Ground-state bootstrap of a triangle of quartic oscillators

On the whole of ℝ³, with ħ = 1, H = ½(p_x² + p_y² + p_z²) + V and
  V = (x² + y² + z²) + 0.5(x⁴ + y⁴ + z⁴) + 2(x²y² + y²z²) + (x − z)⁴.
Bound the ground energy E₀ on both sides.

Bounds, including derived ones, are rounded outwards (lower ones down, upper ones up). Widths, growth factors and percentages come from the printed numbers, and keep two significant digits.

Expanded, V = 1.5x⁴ − 4x³z + 2x²y² + 6x²z² − 4xz³ + 0.5y⁴ + 2y²z² + 1.5z⁴ + x² + y² + z². The ground state is invariant under y → −y, (x, z) → (−x, −z) and (x, z) → (z, x). The partial derivatives of V are
  V_x = 6x³ − 12x²z + 4xy² + 12xz² − 4z³ + 2x
  V_y = 4x²y + 2y³ + 4yz² + 2y
  V_z = −4x³ + 12x²z − 12xz² + 4y²z + 6z³ + 2z
Stationarity, ⟨[H, O]⟩ = 0, gives
  O = xp_x: ⟨p_x²⟩ = 6⟨x⁴⟩ − 12⟨x³z⟩ + 4⟨x²y²⟩ + 12⟨x²z²⟩ − 4⟨xz³⟩ + 2⟨x²⟩
  O = yp_y: ⟨p_y²⟩ = 4⟨x²y²⟩ + 2⟨y⁴⟩ + 4⟨y²z²⟩ + 2⟨y²⟩
So E₀ = ⟨ε⟩, with ε = 4.5x⁴ − 12x³z + 6x²y² + 18x²z² − 12xz³ + 1.5y⁴ + 6y²z² + 4.5z⁴ + 2x² + 2y² + 2z².

Every state has ⟨O†O⟩ ≥ 0, and the ground state also has ⟨O†[H, O]⟩ ≥ 0, as O cannot lower its energy. For O = ∂_x + W, with a polynomial W, these are ⟨P⟩ ≥ 0 and ⟨N⟩ ≥ 0, where
  P = xV_x + W² − W_x, N = ½V_xx − 2WV_x + 0.5|∇W|², and likewise in the other variables.

From below:
  O = ∂_x + 2.2x − 0.4z: P₁ = 6x⁴ − 12x³z + 4x²y² + 12x²z² − 4xz³ + 6.84x² − 1.76xz + 0.16z² − 2.2
  O = ∂_y + 1.9y: P₂ = 4x²y² + 2y⁴ + 4y²z² + 5.61y² − 1.9
  O = ∂_z − 0.4x + 2.2z: P₃ = −4x³z + 12x²z² − 12xz³ + 4y²z² + 6z⁴ + 0.16x² − 1.76xz + 6.84z² − 2.2
  ε − 0.5P₁ − 0.5P₂ − 0.5P₃ = 1.5x⁴ − 4x³z + 2x²y² + 6x²z² − 4xz³ + 0.5y⁴ + 2y²z² + 1.5z⁴ − 1.5x² + 1.76xz − 0.805y² − 1.5z² + 3.15
This equals 2.72 + Σ vᵀGv, where the positive pivots of G's Gaussian elimination show that it is a sum of squares:
  v = (z², y², xz, x², 1), G = [1.5, 0.6185, −2, 1.49, −0.75; 0.6185, 0.5, −0.573, 0.6185, −0.4025; −2, −0.573, 3.02, −2, 0.88; 1.49, 0.6185, −2, 1.5, −0.75; −0.75, −0.4025, 0.88, −0.75, 0.43], pivots ≈ 1.5, 0.24, 0.095, 0.017, 0.0096
  v = (yz, xy), G = [0.763, 0.573; 0.573, 0.763], pivots ≈ 0.76, 0.33
Hence E₀ ≥ 2.72.

From above:
  O = ∂_x + 3.2x − 0.2z: N₄ = −38.4x⁴ + 79.2x³z − 25.6x²y² − 81.6x²z² + 1.6xy²z + 30.4xz³ − 1.6z⁴ − 3.8x² − 11.2xz + 2y² + 6z² + 6.14
  O = ∂_y + 2.5y: N₅ = −20x²y² − 10y⁴ − 20y²z² + 2x² − 7y² + 2z² + 4.125
  O = ∂_z − 0.2x + 3.2z: N₆ = −1.6x⁴ + 30.4x³z − 81.6x²z² + 1.6xy²z + 79.2xz³ − 25.6y²z² − 38.4z⁴ + 6x² − 11.2xz + 2y² − 3.8z² + 6.14
  −ε − 0.17N₄ − 0.21N₅ − 0.17N₆ = 2.3x⁴ − 6.632x³z + 2.552x²y² + 9.744x²z² − 0.544xy²z − 6.632xz³ + 0.6y⁴ + 2.552y²z² + 2.3z⁴ − 2.794x² + 3.808xz − 1.21y² − 2.794z² − 2.95385
This equals −3.87 + Σ vᵀGv:
  v = (z², y², xz, x², 1), G = [2.3, 0.8435, −3.316, 2.29, −1.397; 0.8435, 0.6, −0.945, 0.8435, −0.605; −3.316, −0.945, 5.164, −3.316, 1.904; 2.29, 0.8435, −3.316, 2.3, −1.397; −1.397, −0.605, 1.904, −1.397, 0.91615], pivots ≈ 2.3, 0.29, 0.13, 0.017, 0.030
  v = (yz, xy), G = [0.865, 0.673; 0.673, 0.865], pivots ≈ 0.87, 0.34
Hence E₀ ≤ 3.87.

Give weight 1 to x, y and z and weight 2 to each momentum. Both conditions, for all O up to a total weight, and stationarity, for products of two such O, form a semidefinite program in the moments. Its least and greatest ⟨H⟩ bound E₀, and its duals are checked exactly. The width between the bounds is relative to the zero-point energy, E₀ − min V ≈ 3.14.

constraints | free moments | lower | upper | width | seconds
⟨V⟩ with position moments only | 9 | 0 | none | — | 0.06
weight 2, without ⟨O†[H, O]⟩ ≥ 0 | 9 | 2.75 | none | — | 0.06
weight 2 (13 operators) | 9 | 2.75 | 3.73 | 0.31 | 0.1
weight 3 (32 operators) | 22 | 3.1366 | 3.172 | 0.011 | 0.2
weight 4 (71 operators) | 43 | 3.1388252 | 3.13916 | 1.1×10⁻⁴ | 0.7
weight 5 (140 operators) | 81 | 3.13883332 | 3.13883358 | 8.3×10⁻⁸ | 2

Trial states give E₀ ≤ 3.25 (Hartree product) and E₀ ≤ 3.13883334 (24 oscillator states a variable). The bootstrap's upper bound passes the first at weight 3.

With constraints left out at weight 4, each bound's distance from the opposite end of the best interval, [3.13883332, 3.13883334], grows by the factor in brackets:

restriction | lower | upper
no product of two momenta | 3.138761 (×8.9) | 3.13917 (×1.0)
no O above weight 2 mixes variables | 3.01 (×16000) | 3.36 (×680)
no O above weight 2 mixes three variables | 3.138820 (×1.6) | 3.13928 (×1.4)
⟨O†O⟩ only without momenta | 2.91 (×28000) | 3.187 (×150)
⟨O†[H, O]⟩ ≥ 0 only to weight 3, stationarity kept | 3.1366 (×270) | 3.172 (×100)

The same constraints bound other means. The further columns are uncertified.

mean of | certified at weight 4 | a loose optimum at weight 2, without ⟨O†[H, O]⟩ ≥ 0 | Hartree product state
x² | [0.20136, 0.20149] | 0.2335 | 0.18
y² | [0.22800, 0.22812] | 0.26 | 0.23
x²y² | [0.04312, 0.04320] | 0.025 | 0.041
xz | [0.04847, 0.04861] | 0.046 | 0 within 10⁻⁴
x⁴ | [0.11766, 0.11779] | 0.1311 | 0.089
p_x² | [1.33053, 1.33083] | 1.11 | 1.42

The loose optimum has ⟨x⁴⟩/⟨x²⟩² = 2.40, while the true ratio is in [2.898, 2.906]. The variance of x is at least 0.201, so the dipole sum rule makes its polarizability at least 4 × 0.201² ≥ 0.161. A Gaussian with variances 0.17, 0.23 and 0.17 gives E₀ ≤ 3.254, above the best upper bound by 3.7% of the zero-point energy.